Ising model on the lattice of corner-sharing octahedra, with J₁, J₂, J₂′, W and h

The infinite lattice of corner-sharing octahedra consists of the integer points (x, y, z) with exactly one odd coordinate, with metric R² = x² + y² + z². Each site has a spin σ = ±1, and H = Σ J σᵢσⱼ + Σ W σᵢσⱼσₖ − Σ h σᵢ, counting each pair once, with couplings labelled by symmetry class. W acts on every image of the equilateral triangle (1,0,0), (0,1,0), (0,0,1) (8/3 per site).

class | R² | example | pairs per site
1 | 2 | (1,0,0) to (0,1,0) | 4
2 | 4 | (0,1,0) to (2,1,0), ends share 2 class-1 neighbours | 2
2′ | 4 | (−1,0,0) to (1,0,0), ends share 4 class-1 neighbours | 1

Bound the ground-state energy per site, E₀, for (J₁, J₂, J₂′, W, h) = (4, 4, −1, 2, 60), (4, 3, 3, 1, 42) and (5, −3, 4, −1, 15).

With spatial averages M = ⟨σ⟩, C = ⟨σᵢσⱼ⟩ and T = ⟨σᵢσⱼσₖ⟩, the energy per site is E = 4J₁C₁ + 2J₂C₂ + J₂′C₂′ + (8/3)WT − hM. An inequality that holds in every state of a small cluster can be averaged over all the cluster's symmetry images. That makes it a linear constraint on these moments in any configuration, periodic or not. Below, a, b, c, … are the values on a cluster's sites, in order, and brackets give the classes of their pairs. Each step adds a constraint that the last optimum violates, and minimizes E again. The steps were picked from a wider search, with the final certificate known.

For (4, 4, −1, 2, 60), E = −60M + 16C₁ + 8C₂ − C₂′ + (16/3)T. Term by term, E ≥ −271/3 at the moments (M, C₁, C₂, C₂′, T) = (1, −1, −1, 1, −1).
On the pair a (1,0,0), b (0,1,0) [in class 1], L₁ = ⟨(1−a)(1−b)⟩ = 1 − 2M + C₁ ≥ 0. It was −2 at the last optimum; now linear programming gives E ≥ −175/3 at (1, 1, −1, 1, −1).
On (0,1,0), (2,1,0) [in class 2], L₂ = ⟨(1−a)(1−b)⟩ = 1 − 2M + C₂ ≥ 0. It was −2; now E ≥ −127/3 at (1, 1, 1, 1, −1).
On the equilateral triangle a (1,0,0), b (0,1,0), c (0,0,1), add these lines, whose means follow the arrows:
  −(a + b + c) → −3M
  −(ab + ac + bc) → −3C₁
  3abc → 3T
Over 2³ states the least sum is −3, so L₃ = 1 − M − C₁ + T ≥ 0. It was −2; now E ≥ −103/3 at (1/3, −1/3, −1/3, 1, −1).
On the square a (1,0,0), b (0,1,0), c (2,1,0), d (1,2,0) [ab, ac, bd, cd in class 1; ad, bc in 2], ⟨(a+b+c+d−1)²⟩ = 5 − 8M + 8C₁ + 4C₂ ≥ 1, as the sum is odd, so L₄ = 1 − 2M + 2C₁ + C₂ ≥ 0. It was −2/3; now E ≥ −101/3 at (1/2, 0, 0, 1, −1/2).
The certificate is E + 101/3 = (58/3)L₁ + 7L₂ + (16/3)L₃ + L₄ + (1 − C₂′), in which no term is negative. From above, a search of periodic cells suggests σ = −1 only at (2,1,0), (2,3,0), (0,0,1), (1,2,2), (3,2,2), (0,0,3), with periods (4,0,0), (0,4,0), (0,0,4) (24-site cell). Per cell 48 of 96, 24 of 48 and 0 of 24 pairs are antiparallel, which matches the optimum, so E₀ = −101/3.
Relative to the ordering energy (a uniformly random configuration’s energy minus this one’s), 101/3, the gap went 168%, 73%, 26%, 2.0%, 0, and dropping one constraint reopens it to 57% (L₁), 42% (L₂), 26% (L₃) or 2.0% (L₄). For general couplings the multipliers are (3h − 12J₂ − 8W)/6 on L₁, (4J₂ + h − 8J₁ − 8W)/4 on L₂, 8W/3 on L₃, (8J₁ + 4J₂ + 8W − h)/4 on L₄ and −J₂′ on (1 − C₂′). Varying J₂′ alone, the proof holds for J₂′ ≤ 0. Above 0 the structure is beaten by σ = −1 only at (0,0,−1), (2,1,0), (0,3,0), (0,0,1), (1,2,2), (3,2,2), with periods (4,0,0), (2,4,0), (2,0,4) (24-site cell), with moments (1/2, 0, 0, 2/3, −1/2).

For (4, 3, 3, 1, 42), E = −42M + 16C₁ + 6C₂ + 3C₂′ + (8/3)T. With L₁ to L₄, E ≥ −76/3 at (1/2, 0, 0, −1, −1/2).
On (−1,0,0), (1,0,0) [in class 2′], L₅ = ⟨(1−a)(1−b)⟩ = 1 − 2M + C₂′ ≥ 0. It was −1; now E ≥ −67/3 at (1/2, 0, 0, 0, −1/2).
On a (0,−1,0), b (−1,0,0), c (1,0,0), d (0,1,0), e (0,0,1) [ab, ac, ae, bd, be, cd, ce, de in 1; ad, bc in 2′], ⟨(a+b+c+d+e−2)²⟩ = 9 − 20M + 16C₁ + 4C₂′ ≥ 1, so L₆ = 2 − 5M + 4C₁ + C₂′ ≥ 0. It was −1/2; now E ≥ −125/6 at (1/2, 0, 0, 1/2, −1/2).
On the regular octahedron a (0,0,−1), b (0,−1,0), c (−1,0,0), d (1,0,0), e (0,1,0), f (0,0,1) [ab, ac, ad, ae, bc, bd, bf, ce, cf, de, df, ef in 1; af, be, cd in 2′], ⟨(a+b+c+d+e+f−3)²⟩ = 15 − 36M + 24C₁ + 6C₂′ ≥ 1, so L₇ = 7 − 18M + 12C₁ + 3C₂′ ≥ 0. It was −1/2; now E ≥ −61/3 at (1/2, 0, 0, 2/3, −1/2).
The certificate is E + 61/3 = (14/3)L₁ + 5L₂ + (8/3)L₃ + L₄ + L₇. Take σ = −1 only at (0,0,−1), (2,1,0), (0,3,0), (0,0,1), (1,2,2), (3,2,2), with periods (4,0,0), (2,4,0), (2,0,4) (24-site cell). Per cell 48 of 96, 24 of 48 and 4 of 24 pairs are antiparallel, which matches the optimum, so E₀ = −61/3.
Relative to the ordering energy, 61/3, the gap went 25%, 9.8%, 2.5%, 0, and dropping one constraint reopens it to 2.6% (L₁), 30% (L₂), 9.8% (L₃), 3.3% (L₄) or 2.5% (L₇). The simpler choice of σ = −1 only at (0,0,1), with periods (2,2,0), (2,0,2), (0,2,2) (6-site cell) has moments (2/3, 1/3, 1/3, 1/3, 0), so the certificate's nonzero term is L₄ = 2/3, and it lies 2/3 above the lower bound.

For (5, −3, 4, −1, 15), E = −15M + 20C₁ − 6C₂ + 4C₂′ − (8/3)T. With L₁ to L₇, E ≥ −71/3 at (−3/5, −1, 1, −1, 1).
On (1,0,0), (0,1,0), (0,0,1) [all pairs in class 1], (a+b+c)² ≥ 1 gives L₈ = 1 + 3C₁ ≥ 0. It was −2; now E ≥ −55/3 at (−1/15, −1/3, 1, −1, 1).
On (1,0,0), (0,1,0), (0,0,1) [all pairs in class 1; abc in T], L₉ = ⟨(1−a)(1−b)(1−c)⟩ = 1 − 3M + 3C₁ − T ≥ 0. It was −4/5; now E ≥ −81/5 at (−1/15, −1/3, 1, −1, 1/5).
On (−1,0,0), (1,0,0), (0,1,0) [ac, bc in 1; ab in 2′], (a+b+c)² ≥ 1 gives L₁₀ = 1 + 2C₁ + C₂′ ≥ 0. It was −2/3; now E ≥ −217/15 at (1/15, −1/3, 1, −1/3, −1/5).
On the square a (0,−1,0), b (−1,0,0), c (1,0,0), d (0,1,0) [ab, ac, bd, cd in 1; ad, bc in 2′], ⟨(a+b+c+d−1)²⟩ = 5 − 8M + 8C₁ + 4C₂′ ≥ 1, so L₁₁ = 1 − 2M + 2C₁ + C₂′ ≥ 0. It was −2/15; now E ≥ −14 at (0, −1/3, 1, −1/3, 0).
On the sites of L₇, ⟨(a+b+c+d+e+f−1)²⟩ = 7 − 12M + 24C₁ + 6C₂′ ≥ 1, so L₁₂ = 1 − 2M + 4C₁ + C₂′ ≥ 0. It was −2/3; now E ≥ −38/3 at (0, 0, 1, −1, 1).
On a (0,−1,0), b (−1,0,0), c (1,0,0), d (0,1,0), e (0,0,1), add:
  −2(a + b + c + d) → −8M
  ab + ac + bd + cd → 4C₁
  2(ad + bc) → 4C₂′
  −(abe + ace + bde + cde) → −4T
Over 2⁵ states the least sum is −4, so L₁₃ = 1 − 2M + C₁ + C₂′ − T ≥ 0. It was −1; now E ≥ −37/3 at (1/3, 0, 1, −1/3, 0).
The certificate is E + 37/3 = (1/2)L₅ + (7/3)L₉ + (19/6)L₁₂ + (1/3)L₁₃ + 6(1 − C₂). Take σ = −1 only at (0,1,0), (0,0,1), (0,2,1), (0,1,2), with periods (2,0,0), (0,4,0), (0,0,4) (12-site cell). Per cell 24 of 48, 0 of 24 and 8 of 12 pairs are antiparallel, which matches the optimum, so E₀ = −37/3.
Relative to the ordering energy, 37/3, the gap went 92%, 49%, 31%, 17%, 14%, 2.7%, 0, and dropping one constraint reopens it to 32% (L₉), 14% (L₁₂) or 2.7% (L₁₃). Dropping just L₅ costs nothing. As C₂′ = −1/3 − (2/3)L₉ + (1/3)L₁₂ + (2/3)L₁₃, any configuration within ε of E₀ has −1/3 − (2/7)ε ≤ C₂′ ≤ −1/3 + 2ε.

The searches whose results were kept took 0.7 s.